The saturation field of a Heisenberg magnet on an infinite decorated chain of four sites per cell

Site i has spin sᵢ and spin vector Sᵢ (ħ = 1). H is the sum of h over all shifts of the site numbers by multiples of 4. When −BΣᵢ Sᵢᶻ is added, the fully polarized state is a ground state exactly when B ≥ B*. Enclose B* for
  (a) h = S₁·S₂ + S₁·S₄ + S₂·S₃ + S₂·S₄ + S₂·S₆ + S₃·S₅ + S₃·S₈ + S₄·S₅, with all spins 1/2
  (b) h = S₁·S₂ + S₁·S₄ + S₂·S₃ + S₂·S₄ + S₂·S₆ + S₃·S₅ + S₃·S₈ + S₄·S₅, with all spins 1

(a) Put nᵢ = sᵢ − Sᵢᶻ ≥ 0 and let J be the couplings. Counted from the polarized state, the energy is Σ Jnᵢnⱼ + Σ (B − Σⱼ Jsⱼ)nᵢ plus the transverse exchange. With |A|² = A†A, that exchange is the cross part of W/2, where
  W = (1/6)|3S₁⁺ + S₂⁺|² + (1/3)|S₂⁺ + 3S₃⁺|² + |S₂⁺ + S₆⁺|² + |S₃⁺ + S₅⁺|² + |S₃⁺ + S₈⁺|² + |S₄⁺ + S₅⁺|² + (1/2)|S₁⁺ + S₂⁺ + 2S₄⁺|² + translates.
The rest of W is Σ κᵢSᵢ⁻Sᵢ⁺, and Sᵢ⁻Sᵢ⁺ = nᵢ(2sᵢ + 1 − nᵢ) ≤ 2sᵢnᵢ. Both W and Σ Jnᵢnⱼ are nonnegative and can be dropped. So no number of flips lowers the energy once B ≥ Σⱼ Jsⱼ + κᵢsᵢ at every site:
site | Σⱼ Jsⱼ | κᵢ | field
1 | 2 | 3/2 + 1 + 1 + 1/2 = 4 | 4
2 | 5/2 | 1/6 + 1/3 + 1 + 1 + 1/2 = 3 | 4
3 | 3/2 | 3 + 1 + 1 = 5 | 4
4 | 2 | 1 + 1 + 2 = 4 | 4
So B* ≤ 4.

One magnon, made by Σ uᵢSᵢ⁻, lowers the energy if B < Σ Jsᵢsⱼ(uᵢ − uⱼ)²/Σ sᵢuᵢ². With u = (−1, 3, −1, −1), changing sign from cell to cell,
  B* ≥ [(3/4)·4² + (1/4)·6² + (3/4)·2²]/[(3/2)·1² + (1/2)·3²] = 4. The bounds meet, so B* = 4.

(b) Now
  W = (1/6)|3S₁⁺ + S₂⁺|² + (1/3)|S₂⁺ + 3S₃⁺|² + |S₂⁺ + S₆⁺|² + |S₃⁺ + S₅⁺|² + |S₃⁺ + S₈⁺|² + |S₄⁺ + S₅⁺|² + (1/2)|S₁⁺ + S₂⁺ + 2S₄⁺|² + translates.
It is enough that B reach these fields:
site | Σⱼ Jsⱼ | κᵢ | field
1 | 4 | 3/2 + 1 + 1 + 1/2 = 4 | 8
2 | 5 | 1/6 + 1/3 + 1 + 1 + 1/2 = 3 | 8
3 | 3 | 3 + 1 + 1 = 5 | 8
4 | 4 | 1 + 1 + 2 = 4 | 8
So B* ≤ 8.

With u = (−1, 3, −1, −1), changing sign from cell to cell,
  B* ≥ [3·4² + 6² + 3·2²]/[3·1² + 3²] = 8. The bounds meet, so B* = 8.